Sharing out the kinetic energy in H₆⁵⁺ as a piece of the body-centred cubic lattice

Nuclei 1–6, each of charge 1, are fixed at (0,1,0), (0,1,2), (1,0,1), (1,2,1), (2,1,0) and (3,2,1), in units of 2/√3. An electron in ℝ³, at distances r₁, …, r₆ from them, has H = −½Δ − 1/r₁ − … − 1/r₆ in atomic units. How well do fragments of fewer than 6 nuclei bound its ground energy E from below?

Bounds are rounded outwards (lower ones down, upper ones up). Gaps, and the percentages of them closed, come from the printed bounds.

The point group is C₁, and no two sites are equivalent. The distances are
site | to 1 | to 2 | to 3 | to 4 | to 5 | to 6
1 | 0 | 2.31 | 2 | 2 | 2.31 | 3.83
2 | 2.31 | 0 | 2 | 2 | 3.27 | 3.83
3 | 2 | 2 | 0 | 2.31 | 2 | 3.27
4 | 2 | 2 | 2.31 | 0 | 2 | 2.31
5 | 2.31 | 3.27 | 2 | 2 | 0 | 2
6 | 3.83 | 3.83 | 3.27 | 2.31 | 2 | 0

If H is an average of Hamiltonians with charges on fewer sites, E is at least the average of their ground energies, since H's ground state is a trial state for each of these fragments. Single atoms do best with charge 6 each and the weights 1/6, 1/6, 1/6, 1/6, 1/6 and 1/6, which gives E ≥ −18. For more sites, a search with linear programs picks weights, and charges in steps of 0.5. Beyond pairs it skips some sets of sites, favouring the most spread out. Pairs are certified in spheroidal coordinates, larger fragments by Birman–Schwinger.

With nearest-neighbour pairs:
−½Δ − 3/r₁ − 3/r₃ (sites 2 apart) ≥ −6.108, weight 1/3
−½Δ − 3/r₂ − 3/r₄ (sites 2 apart) ≥ −6.108, weight 1/3
−½Δ − 3/r₅ − 3/r₆ (sites 2 apart) ≥ −6.108, weight 1/3
The charges add up: (1/3)(3) = 1 on {1}; (1/3)(3) = 1 on {2}; (1/3)(3) = 1 on {3}; (1/3)(3) = 1 on {4}; (1/3)(3) = 1 on {5}; (1/3)(3) = 1 on {6}. So E ≥ −(1/3)(6.108) − (1/3)(6.108) − (1/3)(6.108) ≥ −6.108.

With all pairs:
−½Δ − 3/r₁ − 3/r₆ (sites 3.83 apart) ≥ −5.286, weight 1/3
−½Δ − 3/r₂ − 3/r₅ (sites 3.27 apart) ≥ −5.425, weight 1/3
−½Δ − 3/r₃ − 3/r₄ (sites 2.31 apart) ≥ −5.853, weight 1/3
The charges add up: (1/3)(3) = 1 on {1}; (1/3)(3) = 1 on {2}; (1/3)(3) = 1 on {3}; (1/3)(3) = 1 on {4}; (1/3)(3) = 1 on {5}; (1/3)(3) = 1 on {6}. So E ≥ −(1/3)(5.286) − (1/3)(5.425) − (1/3)(5.853) ≥ −5.522.

With triples:
−½Δ − 2/r₁ − 2/r₂ − 2/r₅ (sites 2.31, 2.31, 3.27 apart) ≥ −3.842, weight 1/2
−½Δ − 2/r₃ − 2/r₄ − 2/r₆ (sites 2.31, 3.27, 2.31 apart) ≥ −3.842, weight 1/2
The charges add up: (1/2)(2) = 1 on {1}; (1/2)(2) = 1 on {2}; (1/2)(2) = 1 on {3}; (1/2)(2) = 1 on {4}; (1/2)(2) = 1 on {5}; (1/2)(2) = 1 on {6}. So E ≥ −(1/2)(3.842) − (1/2)(3.842) ≥ −3.842.

With quadruples:
−½Δ − 1.5/r₁ − 2/r₂ − 2/r₅ − 0.5/r₆ (sites 2.31, 2.31, 3.83, 3.27, 3.83, 2 apart) ≥ −3.607, weight 1/2
−½Δ − 0.5/r₁ − 2/r₃ − 2/r₄ − 1.5/r₆ (sites 2, 2, 3.83, 2.31, 3.27, 2.31 apart) ≥ −3.879, weight 1/2
The charges add up: (1/2)(1.5) + (1/2)(0.5) = 1 on {1}; (1/2)(2) = 1 on {2}; (1/2)(2) = 1 on {3}; (1/2)(2) = 1 on {4}; (1/2)(2) = 1 on {5}; (1/2)(0.5) + (1/2)(1.5) = 1 on {6}. So E ≥ −(1/2)(3.607) − (1/2)(3.879) ≥ −3.743.

All 6 nuclei together, with 8 Sturmian shells each, give −3.151 ≤ E ≤ −3.136 in 2.3 s. Gaps are measured from −3.136.
fragments | site sets tried | lower | gap/(−E) | previous gap closed | added time
atoms | 6 | −18 | 474% | – | –
nearest-neighbour pairs | 7 | −6.108 | 95% | 80% | 0.1 s
all pairs | 15 | −5.522 | 76% | 20% | 0.3 s
triples | 9 | −3.842 | 23% | 70% | 12 s
quadruples | 7 | −3.743 | 19% | 14% | 34 s

By weight, the chosen pairs are 3.14 apart, against 2.50 over all 15 pairs. Searching again without one pair takes −5.522 to −5.664 for {2,5}, −5.653 for {1,6} and −5.653 for {3,4}. The pair bound lets each fragment choose its own state, with these uncertified moments:
state | ⟨−½Δ⟩ | ⟨1/r⟩ at 1 | ⟨1/r⟩ at 2 | ⟨1/r⟩ at 3 | ⟨1/r⟩ at 4 | ⟨1/r⟩ at 5 | ⟨1/r⟩ at 6
{1,6}, charges 3, 3 | 4.49 | 1.63 | – | – | – | – | 1.63
{2,5}, charges 3, 3 | 4.46 | – | 1.65 | – | – | 1.65 | –
{3,4}, charges 3, 3 | 4.27 | – | – | 1.69 | 1.69 | – | –
all 6 | 0.65 | 0.652 | 0.547 | 0.710 | 0.807 | 0.676 | 0.404
On average they pay 4.41 of kinetic energy for 9.93 of attraction, where the real state pays 0.65 for 3.8.

The nuclei repel by at least 6.366, so the −6.108 from nearest-neighbour pairs, unlike the atoms' bound, puts this geometry above −0.5, the energy of hydrogen and 5 distant bare nuclei.